Lowest level of a polyomino of 19 squares with hard, attractive and free walls

· · · A B C · ·
· · · D E F G H
I J K L M N O ·
P · Q R · S · ·

In the union of these 19 unit squares, a particle has the energy ∫|∇ψ|² + ∮αψ², so that ∂ψ/∂n + αψ = 0 on the boundary. Here α = 0 (free, or Neumann) along the bottom of M; α = −1 along the left of Q, the right of R and the top of ABC; and α = ∞ (hard, ψ = 0) on every other wall. Bound the lowest eigenvalue λ, in the continuum, and decide its sign. Where is the coarse lower bound's slack?

Bounds are rounded outwards (lower ones down, upper ones up). Gaps come from the printed numbers.

Along a straight run of squares, the energy per unit probability is at least the lowest level of an interval with the same length and end coefficients.

direction | runs | length | α at the ends | level ≥
along x | ABC | 3 | ∞, ∞ | 1.0966
along x | DEFGH | 5 | ∞, ∞ | 0.3947
along x | IJKLMNO | 7 | ∞, ∞ | 0.2014
along x | P, S | 1 | ∞, ∞ | 9.8696
along x | QR | 2 | −1, −1 | −1.4393
along y | ADLR, CFNS | 4 | −1, ∞ | −0.9987
along y | BEM | 3 | −1, 0 | −1.0097
along y | GO, IP, KQ | 2 | ∞, ∞ | 2.4674
along y | H, J | 1 | ∞, ∞ | 9.8696

No square's two runs are cheaper than R's, so slicing gives λ ≥ −2.438.

From above, try a piecewise bilinear ψ with these corner values:

 ·  ·  ·  0 16 16  0  ·  ·
 ·  ·  ·  0  6  6  0  0  0
 0  0  0  0  2  2  1  0  0
 0  0  0  0  1  0  0  0  ·
 0  0  0  0  0  0  0  ·  ·

Summed over A to S, ∫|∇ψ|² = (976 + 600 + 976 + 136 + 96 + 112 + 4 + 0 + 0 + 0 + 0 + 16 + 16 + 16 + 4 + 0 + 0 + 4 + 0)/6 = 1478/3 and ∫ψ² = (1552 + 4656 + 1552 + 208 + 624 + 232 + 4 + 0 + 0 + 0 + 0 + 28 + 64 + 28 + 4 + 0 + 0 + 4 + 0)/36 = 2239/9. The integral of ψ² is 427 where α = −1. So λ ≤ 591/2239 ≤ 0.2640.

Hersch's method gives each shared edge its own number p, and adds p∫ψ² over that edge to the energy on one side and −p∫ψ² on the other, which changes nothing in total. Each square then separates into intervals with these Robin coefficients at their ends (α at walls), and λ is at least the lowest square's level. The table gives each interval's two coefficients and its ground state, with rounded constants and coordinates measured within the square, and adds up the exact levels, each rounded down.

square | x ends: ground state | y ends: ground state | level ≥
A | (∞, −0.61): sin(1.04x) | (0.94, −1): cosh(1.01y + 1.7) | 1.0827 − 1.0192 = 0.0635
B | (0.61, 0.57): cos(1.04x − 0.53) | (0.92, −1): cosh(1.01y + 1.5) | 1.0723 − 1.0257 = 0.0466
C | (−0.57, ∞): sin(1.09(1−x)) | (0.62, −1): cosh(1.06y + 0.67) | 1.1844 − 1.1339 = 0.0505
D | (∞, −0.58): sin(1.08x) | (0.41, −0.94): cosh(1.05y + 0.41) | 1.1592 − 1.0963 = 0.0629
E | (0.58, 0.46): cos(0.976x − 0.54) | (0.76, −0.92): cosh(0.951y + 1.1) | 0.9532 − 0.9048 = 0.0484
F | (−0.46, 2.01): sin(0.639(1−x) + 0.31) | (0.68, −0.62): sinh(0.596y + 1.4) | 0.4084 − 0.3547 = 0.0537
G | (−2.01, 3.14): sinh(1.99(1−x) + 0.75) | (0.95, ∞): sin(2.01(1−y)) | −3.9737 + 4.0479 = 0.0742
H | (−3.14, ∞): sinh(3.13(1−x)) | (∞, ∞): sin(πy) | −9.7843 + 9.8696 = 0.0853
I | (∞, −2.5): sinh(2.46x) | (3.14, ∞): sin(2.47(1−y)) | −6.0716 + 6.1218 = 0.0502
J | (2.5, −3.13): cosh(3.13x + 1.1) | (∞, ∞): sin(πy) | −9.8053 + 9.8696 = 0.0643
K | (3.13, −1.68): sinh(1.64x + 0.58) | (0.15, ∞): sin(1.66(1−y)) | −2.6932 + 2.7584 = 0.0652
L | (1.68, −0.57): sin(0.333x + 0.20) | (0.59, −0.41): sinh(0.242y + 0.44) | 0.1110 − 0.0585 = 0.0525
M | (0.57, 0.58): cos(1.02x − 0.51) | (0, −0.76): cosh(0.999y) | 1.0477 − 0.9974 = 0.0503
N | (−0.58, 1.03): sinh(0.358(1−x) + 0.36) | (3.14, −0.68): sin(0.421y + 0.13) | −0.1284 + 0.1774 = 0.0490
O | (−1.03, ∞): sinh(0.301(1−x)) | (∞, −0.95): sin(0.385y) | −0.0906 + 0.1485 = 0.0579
P | (∞, ∞): sin(πx) | (∞, −3.14): sinh(3.13y) | 9.8696 − 9.7843 = 0.0853
Q | (−1, −0.78): cosh(1.45(1−x) − 0.60) | (∞, −0.15): sin(1.47y) | −2.1008 + 2.1580 = 0.0572
R | (0.78, −1): cosh(1.04x + 0.98) | (∞, −0.59): sin(1.06y) | −1.0737 + 1.1338 = 0.0601
S | (∞, ∞): sin(πx) | (∞, −3.14): sinh(3.13y) | 9.8696 − 9.7843 = 0.0853

Hence λ ≥ 0.0466, set by B. Subdividing tightens this. Each row below uses the optimal p on its grid for the lower bound, and Rayleigh–Ritz with piecewise biquadratic functions for the upper one. The best trial state's kinetic energy is 2.00. Graded parts grow as 1:3:5:… from both ends.

parts per side | numbers p | functions | lower | upper | gap/kinetic energy | time
1 | 24 | 58 | 0.0510 | 0.0781 | 1.4% | 6 ms
2 equal | 124 | 270 | 0.0594 | 0.0728 | 0.67% | 20 ms
4 graded | 552 | 1150 | 0.0656 | 0.0708 | 0.26% | 40 ms
8 graded | 2320 | 4734 | 0.0682 | 0.0701 | 0.095% | 0.2 s
16 graded | 9504 | 19198 | 0.06923 | 0.06990 | 0.034% | 0.9 s

The attraction is too weak to pull λ below zero, which the printed certificate is the first to prove.

With undivided squares, the best p makes all 19 levels equal, and their Lagrange multipliers act as probabilities. On the best trial state the 19 inequalities have a total slack of 0.06990 − 0.0510 ≈ 0.019. The shares, uncertified, are:

square | multiplier | trial probability | slack
B | 49.9% | 51.0% | 0.5%
C | 16.6% | 16.8% | 7.4%
A | 15.7% | 16.2% | <0.1%
E | 7.7% | 7.6% | 0.8%
F | 3.7% | 3.1% | 48.6%
D | 2.4% | 2.4% | 2.1%
M | 1.7% | 1.4% | 14.3%
N | 0.8% | 0.6% | 5.6%
L | 0.8% | 0.6% | 8.4%
G | 0.2% | 0.1% | 6.5%
O | 0.1% | 0.1% | 0.7%
K | 0.1% | <0.1% | 1.4%
Q | 0.1% | <0.1% | 1.0%
S | <0.1% | <0.1% | 2.5%
the other five together | 0.2% | 0.1% | 0.2%